The head of the 2 ← 0 band of ³⁵Cl¹⁸O⁺

For the ³Σ⁻ state of ³⁵Cl¹⁸O⁺, with electron spin ignored, let ρ = r/(1.481 Å) > 0 be the scaled bond length and z = 1 − 1/ρ. At rotational quantum number J, in cm⁻¹,

H_J = 0.6468(−d²/dρ² + J(J + 1)/ρ²) + V, V = 425100z² − 435000z³ − 213000z⁴ − 716000z⁵ + 7800000z⁶.

The constant B = 0.6468 belongs to the reduced mass 11.883 u. V was fitted to B3LYP/def2-TZVPP energies from 1.30 to 1.79 Å (rms error 4 cm⁻¹ about its unrounded minimum) and made to keep a single well outside that range; the rounded numbers define H_J.

Its eigenvalues are E(v, J), v = 0, 1, …. The R branch has lines R(J) = E(2, J + 1) − E(0, J). Find a J at which they stop rising and turn back, and prove it. All claims are about this model, not about experiment.

Bounds, including derived ones, are rounded outwards (lower ones down, upper ones up). Widths come from the rounded bounds, not all of which are printed.

An uncertified grid solution has rotational constants B₀ = 0.644369 and B₂ = 0.634609. With m = J + 1 the lines are then near 2063.75 + 1.278978m − 0.00976m², highest at J ≈ 64.52. The centrifugal term −4Dm³, with D = 0.6468²/425100 = 9.84×10⁻⁷, moves this to 62.1, and the grid's own lines peak at J = 62. A proof needs opposite signs for

R(62) − R(61) = E(2, 63) − E(2, 62) − E(0, 62) + E(0, 61),
R(63) − R(62) = E(2, 64) − E(2, 63) − E(0, 63) + E(0, 62).

Upper bounds alone decide neither. Sharp lower bounds up to v = 2 need a rough one on v = 3. Sturm's theorem gives V ≥ 318000z² on z < 1. This Kratzer potential has the exact levels 318000·(1 − g/n²), with g = 318000/0.6468 = 491651.206 and n = v + ½ + √(g + (J + ½)²). Hence E(3, 61) ≥ 5542 (n = 707.370340), E(3, 62) ≥ 5620 (n = 707.458419), E(3, 63) ≥ 5699 (n = 707.547907) and E(3, 64) ≥ 5779 (n = 707.638804).

At J = 63, the 3 functions ρ^(800.2 + k) exp(−790ρ), k = 0, 1, 2, have Ritz values θ = 3105.20, 4123.29, 5130.39, rounded up. The residuals (H − θᵢ)φᵢ of the Ritz vectors have the Gram matrix

G ≈ [271.5, −70.82, 58.16; −70.82, 1130, −288.6; 58.16, −288.6, 2735].

The distances to 5699 are d = 2594, 1576, 568.6. Lehmann's lower bounds are the eigenvalues of the matrix form of Temple's formula,

θᵢδᵢⱼ − Gᵢⱼ/√(dᵢdⱼ) ≈ [3105.09, 0.04, −0.05; 0.04, 4122.57, 0.30; −0.05, 0.30, 5125.57],

namely E(0, 63) ≥ 3105.08, E(1, 63) ≥ 4122.56 and E(2, 63) ≥ 5125.57.

The table's first two rows take their upper bounds from ρ^800.2 to ρ^802.2, times exp(−790ρ), and each later row adds one power at either end. Widths of enclosures are relative to 2B = 1.2936, the spacing of lines near the band's origin. Bounds that are not printed are kept to 6 decimals. Lehmann's times leave out optimizing the Kratzer potential and the exponents.

lower bounds | width of E(0, 63) | width of E(2, 63) | R(62) − R(61) | R(63) − R(62) | time
Kratzer | 5480% | 24400% | [−386, 387] | [−386, 387] | 300 ms
Lehmann, 3 functions | 9.3% | 373% | [−5.0, 5.0] | [−5.1, 5.0] | 30 ms
Lehmann, 5 functions | 0.0067% | 365% | [−4.8, 4.8] | [−4.8, 4.8] | 30 ms
Lehmann, 7 functions | 0.00023% | 0.48% | [0.004, 0.018] | [−0.017, −0.004] | 40 ms
Lehmann, 9 functions | 7.7×10⁻⁵% | 0.011% | [0.01069, 0.01096] | [−0.01046, −0.01014] | 40 ms
Lehmann, 11 functions | 7.7×10⁻⁵% | 0.00039% | [0.010826, 0.010839] | [−0.010294, −0.010281] | 50 ms

Both signs are first decided with 7 functions. The last row gives

J | E(0, J) | E(2, J + 1) | R(J)
61 | [2945.940512, 2945.940513] | [5050.503150, 5050.503156] | [2104.562637, 2104.562644]
62 | [3024.903211, 3024.903212] | [5129.476682, 5129.476687] | [2104.573470, 2104.573476]
63 | [3105.108451, 3105.108452] | [5209.671634, 5209.671640] | [2104.563182, 2104.563189]

So the R branch of ³⁵Cl¹⁸O⁺ turns back at J = 62, about 40.8 cm⁻¹ above the band's origin. The rigid estimate 64.52 is 3 lines too late, and the corrected one, 62.1, names the right line.

Gaps and ratios use the printed bounds unless stated. Intermediate decimals and uncertified values are each rounded from full precision.